CH₃⁸⁺ as a butterfly: a two-sided bound from Temple's inequality, with the next level bounded by Sturmians

An electron moves around these fixed nuclei, with positions (x, y, z) in bohr:
  1: charge 6 at (0, 0.003, −0.001)
  2: charge 1 at (0, −0.277, −0.001)
  3: charge 1 at (0.21, −0.137, 0.125)
  4: charge 1 at (−0.21, −0.137, 0.125)
E is the ground-state energy. In atomic units, without the constant repulsion between the nuclei, H = −∇²/2 + V, where V is the sum over the nuclei of −(charge)/(distance from the nucleus). Write Δ for ∇².
A variational calculation with many Gaussians gives E ≈ −28.141 (computed). It guides the search, but the proof does not rely on it. The task is to bound E from both sides, without a basis set. Proved bounds are rounded outwards at each step, and the window comes from the printed bounds.

Let E₁ be the next level among states that are even in x, as the lowest one is. On these states (H − E)(H − E₁) ≥ 0, as no level lies between. For a trial state with mean ⟨H⟩ < E₁ and variance σ² = ⟨H²⟩ − ⟨H⟩², that gives
  ⟨H⟩ − σ²/(E₁ − ⟨H⟩) ≤ E ≤ ⟨H⟩ (Temple's inequality).
E₁ may be replaced by a proved lower bound that is still above ⟨H⟩, but not by a variational estimate, which is too high. So first bound E₁ from below.

Let T = (k² − ∇²)/2. By the Birman–Schwinger principle, H has as many levels below −k²/2 as −kT⁻¹V has eigenvalues above k. For one nucleus of charge Z, that operator's eigenvalues are Z/n, and its eigenfunctions are the Sturmians of shell n, which are hydrogen-like orbitals that all have the exponent k. Keep the shells n ≤ N on each nucleus, and raise its other eigenvalues to Z/(N + 1). In the inner product ⟨f|T|g⟩, that gives
  −kT⁻¹V ≤ C + F,
where the number C is the sum of Z/(N + 1) over the nuclei, and F is the sum of Z(1/n − 1/(N + 1)) times the projection on each shell that is kept. F has finite rank, so its eigenvalues are those of a small matrix of the Sturmians' overlaps. These are polynomials times exponentials, such as (1 + kR) exp(−kR) for two 1s Sturmians a distance R apart. If C plus F's second largest eigenvalue on these states is at most k, then E₁ ≥ −k²/2. Each step tries one more shell on each group of nuclei, up to N = 3, and keeps the best if it gains enough. Here are the smallest such k, rounded up, as shells are added, where N is listed for the groups of nuclei {1}, {2} and {3, 4}:
  N | size of the matrix | C | k | F's two largest eigenvalues | −k²/2, rounded down
  1, 1, 1 | 3 | 4.500 | 4.92 | 3.619, 0.415 | −12.2
  2, 1, 1 | 6 | 3.500 | 4.86 | 4.626, 1.351 | −11.9
  1, 2, 1 | 6 | 4.333 | 4.86 | 3.772, 0.518 | −11.9
  1, 1, 2 | 7 | 4.167 | 4.75 | 3.934, 0.582 | −11.3 (kept)
One more step, not shown, raises the bound by less than 5% of its distance from the computed E, so it is not kept. At k = 4.75, the condition was verified in interval arithmetic, which proves E₁ ≥ −11.3.

Terms that are alike share a coefficient, and are written as sums:
  Σ is over all the nuclei
  Σ_A is over nucleus 1
  Σ_C is over nuclei 3 and 4
  Σ_K is over the pair (1, 2), 0.28 apart
  Σ_L is over the pairs (1, 3) and (1, 4), 0.28 apart
  Σ_M is over the pairs (2, 3) and (2, 4), 0.28 apart
  Σ_T is over the triples (1, 2, 3) and (1, 2, 4)
Inside a sum, a, b and d are the electron's distances from the first, second and third nucleus. So |∇a| = 1 and Δa = 2/a, and c = ∇a·∇b is the cosine of the angle between the directions to the two nuclei. Also r² = x² + y² + z².

Now take ψ = P, with P a combination of Slater-like functions, so that Hψ = VP − ΔP/2. The variance is the mean square of Hψ/ψ − ⟨H⟩, the deviation of the local energy. The tables of regions show where that is large, but do not steer the search. Each round scans a fixed list of functions, with exponents and constants sized from the variational calculation, skipping any that are nearly combinations of those in use. Of the candidates that do not raise ⟨H⟩ too far, it keeps the one that gives the least σ². The others shown are sampled afterwards, favouring a low σ² or ⟨H⟩ but leaving out near-ties with the one kept. These rounds are only computed, and the last state is then treated rigorously.

Using the computed E, draw an exponent at random near 0.9√(−2E), and round it. Start with equal orbitals on all the nuclei, P = Σ(exp(−7.1a)).
Then ⟨H⟩ ≈ −22.9 and σ² ≈ 550. Temple's correction is about 550/12 ≈ 46.

Round 1. The variance comes from these regions:
  region | probability | share of σ² | mean deviation there
  within 0.1 of nucleus 1 | 5% | 8% | −29
  within 0.1 of nucleus 2 | 4% | 25% | 33
  within 0.1 of nucleus 3 or 4 | 8% | 54% | 39
  in between | 70% | 12% | −4
  over 0.3 from every nucleus | 13% | 1% | −4.3
Some of the candidates have these Laplacians:
  f = Σ_K(exp(−3.55a − 7.1b)), Δf = Σ_K((−7.1/a − 14.2/b + 12.6025(5 + 4c)) exp(−3.55a − 7.1b)).
  f = Σ_L(exp(−5.68a − 1.42b)), Δf = Σ_L((−11.36/a − 2.84/b + 2.0164(17 + 8c)) exp(−5.68a − 1.42b)).
  f = Σ_C(exp(−10a)), Δf = Σ_C((100 − 20/a) exp(−10a)).
  f = Σ_K((b² − a²) exp(−20b)), Δf = Σ_K((40a²/b − 120b − 400a² + 80ac + 400b²) exp(−20b)).
  f = Σ_A(exp(−7.1a)), Δf = Σ_A((50.41 − 14.2/a) exp(−7.1a)).
With the coefficients that minimize σ² for each of the 90 candidates, the results include:
  function | its coefficient | ⟨H⟩ | σ²
  Σ_K(exp(−3.55a − 7.1b)) | −0.52 | −22.86 | 545
  Σ_L(exp(−5.68a − 1.42b)) | 42 | −28.08 | 6.70
  Σ_C(exp(−10a)) | −0.64 | −24.27 | 299
  Σ_K((b² − a²) exp(−20b)) | 4.8 | −23.23 | 441
  Σ_A(exp(−7.1a)) | 13 | −27.99 | 37.3
Keep Σ_L(exp(−5.68a − 1.42b)). Rounded, P = Σ(exp(−7.1a)) + 40 Σ_L(exp(−5.68a − 1.42b)).
Then ⟨H⟩ ≈ −28.08 and σ² ≈ 6.7. Temple's correction is about 6.7/17 ≈ 0.39.

Round 2. The variance comes from these regions:
  region | probability | share of σ² | mean deviation there
  within 0.1 of nucleus 1 | 13% | 41% | −1.7
  within 0.1 of nucleus 2 | 1% | 15% | −7
  within 0.1 of nucleus 3 or 4 | 3% | 13% | 4
  in between | 70% | 30% | 0.2
  over 0.3 from every nucleus | 13% | 1% | 0.3
Some of the candidates have these Laplacians:
  f = Σ_L(exp(−7.1b)/(0.2 + a)), Δf = Σ_L((−14.2/(b(0.2 + a)) + 50.41/(0.2 + a) − 2/(a(0.2 + a)²) + 14.2c/(0.2 + a)² + 2/(0.2 + a)³) exp(−7.1b)).
  f = Σ_L(exp(−3.55a − 3.55b)), Δf = Σ_L((−7.1/a − 7.1/b + 25.205(1 + c)) exp(−3.55a − 3.55b)).
  f = Σ_K(exp(−5.68a − 1.42b)), Δf = Σ_K((−11.36/a − 2.84/b + 2.0164(17 + 8c)) exp(−5.68a − 1.42b)).
  f = Σ_K((a² − b²) exp(−20a)), Δf = Σ_K((−120a + 40b²/a + 400a² − 400b² + 80bc) exp(−20a)).
  f = y exp(−7.1√(0.05 + r²))/(0.05 + r²), Δf = (−35.5y/((0.05 + r²)√(0.05 + r²)) − 10y/(0.05 + r²)² + 50.41r²y/(0.05 + r²)² + 35.5r²y/((0.05 + r²)²√(0.05 + r²)) + 8r²y/(0.05 + r²)³) exp(−7.1√(0.05 + r²)).
  f = Σ_L(exp(−7.1a − 3.55b)), Δf = Σ_L((−14.2/a − 7.1/b + 12.6025(5 + 4c)) exp(−7.1a − 3.55b)).
With the coefficients that minimize σ² for each of the 89 candidates, the results include:
  function | its coefficient | ⟨H⟩ | σ²
  Σ_L(exp(−7.1b)/(0.2 + a)) | −0.49 | −28.111 | 3.84
  Σ_L(exp(−3.55a − 3.55b)) | −4.3 | −28.115 | 2.17
  Σ_K(exp(−5.68a − 1.42b)) | 27 | −28.120 | 3.95
  Σ_K((a² − b²) exp(−20a)) | −21 | −28.084 | 4.34
  y exp(−7.1√(0.05 + r²))/(0.05 + r²) | 0.83 | −28.076 | 6.63
  Σ_L(exp(−7.1a − 3.55b)) | no gain (meaning under about 1%)
  Σ_T(abd exp(−2.4a − 2.4b − 2.4d)) | −14 | −28.077 | 6.62
Keep Σ_L(exp(−3.55a − 3.55b)). Rounded, P = Σ(exp(−7.1a)) + 20 Σ_L(exp(−5.68a − 1.42b)) − 4.3 Σ_L(exp(−3.55a − 3.55b)).
Then ⟨H⟩ ≈ −28.11 and σ² ≈ 2.2. Temple's correction is about 2.2/17 ≈ 0.13.

Round 3. The variance comes from these regions:
  region | probability | share of σ² | mean deviation there
  within 0.1 of nucleus 1 | 13% | 31% | 0.9
  within 0.1 of nucleus 2 | 2% | 10% | −2.9
  within 0.1 of nucleus 3 or 4 | 3% | 7% | 0.4
  in between | 69% | 51% | −0.2
  over 0.3 from every nucleus | 13% | 1% | 0.18
Some of the candidates have these Laplacians:
  f = Σ_M(exp(−7.1a)/(0.2 + b)), Δf = Σ_M((−14.2/(a(0.2 + b)) + 50.41/(0.2 + b) − 2/(b(0.2 + b)²) + 14.2c/(0.2 + b)² + 2/(0.2 + b)³) exp(−7.1a)).
  f = Σ_K(exp(−7.1b)/(0.5 + a)), Δf = Σ_K((−14.2/(b(0.5 + a)) + 50.41/(0.5 + a) − 2/(a(0.5 + a)²) + 14.2c/(0.5 + a)² + 2/(0.5 + a)³) exp(−7.1b)).
  f = Σ_M((a − b)² exp(−3.55a − 3.55b)), Δf = Σ_M((4(a − b)/a − 7.1(a − b)²/a − 4(a − b)/b − 7.1(a − b)²/b + 4(1 − c) + 25.205(1 + c)(a − b)²) exp(−3.55a − 3.55b)).
  f = Σ_M(ab exp(−5a − 5b)), Δf = Σ_M((2a/b + 2b/a − 10a(2 + c) − 10b(2 + c) + 2c + 50ab(1 + c)) exp(−5a − 5b)).
With the coefficients that minimize σ² for each of the 88 candidates, the results include:
  function | its coefficient | ⟨H⟩ | σ²
  Σ_M(exp(−7.1a)/(0.2 + b)) | 0.064 | −28.118 | 2.10
  Σ_K(exp(−7.1b)/(0.5 + a)) | 0.18 | −28.118 | 2.10
  Σ_M((a − b)² exp(−3.55a − 3.55b)) | −7.0 | −28.129 | 1.40
  Σ_K(exp(−5.68a − 1.42b)) | 6.1 | −28.131 | 1.56
  Σ_M(ab exp(−5a − 5b)) | 16 | −28.123 | 1.64
Keep Σ_M((a − b)² exp(−3.55a − 3.55b)). Rounded, P = Σ(exp(−7.1a)) + 10 Σ_L(exp(−5.68a − 1.42b)) − 3 Σ_L(exp(−3.55a − 3.55b)) − 7 Σ_M((a − b)² exp(−3.55a − 3.55b)).
Then ⟨H⟩ ≈ −28.128 and σ² ≈ 1.4. Temple's correction is about 1.4/17 ≈ 0.082.

Round 4. The variance comes from these regions:
  region | probability | share of σ² | mean deviation there
  within 0.1 of nucleus 1 | 13% | 32% | 1.0
  within 0.1 of nucleus 2 | 2% | 11% | −2.7
  within 0.1 of nucleus 3 or 4 | 3% | 17% | 0.7
  in between | 69% | 38% | −0.2
  over 0.3 from every nucleus | 13% | 2% | 0.17
Some of the candidates have these Laplacians:
  f = Σ_L((a − b) exp(−7.1a)), Δf = Σ_L((2/a − 14.2(a − b)/a − 2/b + 14.2(c − 1) + 50.41(a − b)) exp(−7.1a)).
With the coefficients that minimize σ² for each of the 87 candidates, the results include:
  function | its coefficient | ⟨H⟩ | σ²
  Σ_K(exp(−5.68a − 1.42b)) | 2.9 | −28.136 | 0.865
  y² exp(−7.1√(0.05 + r²))/(0.05 + r²) | 1.3 | −28.128 | 1.25
  Σ_L((a − b) exp(−7.1a)) | 0.26 | −28.130 | 1.38
  Σ_L(exp(−7.1b)/(0.2 + a)) | −0.12 | −28.131 | 0.948
Keep Σ_K(exp(−5.68a − 1.42b)). Rounded, P = Σ(exp(−7.1a)) + 9 Σ_L(exp(−5.68a − 1.42b)) − 2.8 Σ_L(exp(−3.55a − 3.55b)) − 7 Σ_M((a − b)² exp(−3.55a − 3.55b)) + 3 Σ_K(exp(−5.68a − 1.42b)).
Then ⟨H⟩ ≈ −28.136 and σ² ≈ 0.88. Temple's correction is about 0.88/17 ≈ 0.052.

Round 5. The variance comes from these regions:
  region | probability | share of σ² | mean deviation there
  within 0.1 of nucleus 1 | 13% | 46% | 0.6
  within 0.1 of nucleus 2 | 2% | 2% | 0.1
  within 0.1 of nucleus 3 or 4 | 3% | 15% | −0.2
  in between | 69% | 35% | −0.1
  over 0.3 from every nucleus | 13% | 2% | 0.15
Some of the candidates have these Laplacians:
  f = y exp(−7.1√(0.1 + r²))/(0.1 + r²), Δf = (−35.5y/((0.1 + r²)√(0.1 + r²)) − 10y/(0.1 + r²)² + 50.41r²y/(0.1 + r²)² + 35.5r²y/((0.1 + r²)²√(0.1 + r²)) + 8r²y/(0.1 + r²)³) exp(−7.1√(0.1 + r²)).
  f = Σ_L(ab exp(−3.55a − 3.55b)), Δf = Σ_L((2a/b + 2b/a − 7.1a(2 + c) − 7.1b(2 + c) + 2c + 25.205ab(1 + c)) exp(−3.55a − 3.55b)).
  f = Σ_K((a² − b²) exp(−10a)), Δf = Σ_K((−60a + 20b²/a + 100a² − 100b² + 40bc) exp(−10a)).
With the coefficients that minimize σ² for each of the 86 candidates, the results include:
  function | its coefficient | ⟨H⟩ | σ²
  Σ_K((b² − a²) exp(−20b)) | no gain
  Σ_A(exp(−7.1a)) | 3.7 | −28.137 | 0.692
  y exp(−7.1√(0.1 + r²))/(0.1 + r²) | 0.38 | −28.136 | 0.845
  Σ_L(ab exp(−3.55a − 3.55b)) | 0.72 | −28.135 | 0.848
  Σ_K((a² − b²) exp(−10a)) | −19 | −28.139 | 0.333
Keep Σ_K((a² − b²) exp(−10a)). Rounded, P = Σ(exp(−7.1a)) + 11 Σ_L(exp(−5.68a − 1.42b)) − 1.2 Σ_L(exp(−3.55a − 3.55b)) − 7 Σ_M((a − b)² exp(−3.55a − 3.55b)) + 13 Σ_K(exp(−5.68a − 1.42b)) − 19 Σ_K((a² − b²) exp(−10a)).
Then ⟨H⟩ ≈ −28.139 and σ² ≈ 0.34. Temple's correction is about 0.34/17 ≈ 0.020.
One more round still finds a gain, but only five rounds were planned, so stop here.

For the last state kept, integration with interval arithmetic on boxes, with separate bounds at the nuclei and far away, gives −28.1403 ≤ ⟨H⟩ ≤ −28.1370 and σ² ≤ 0.340. Temple's correction is at most 0.340/16.8 ≤ 0.0203, which proves −28.1606 ≤ E ≤ −28.1370, a window of 0.024.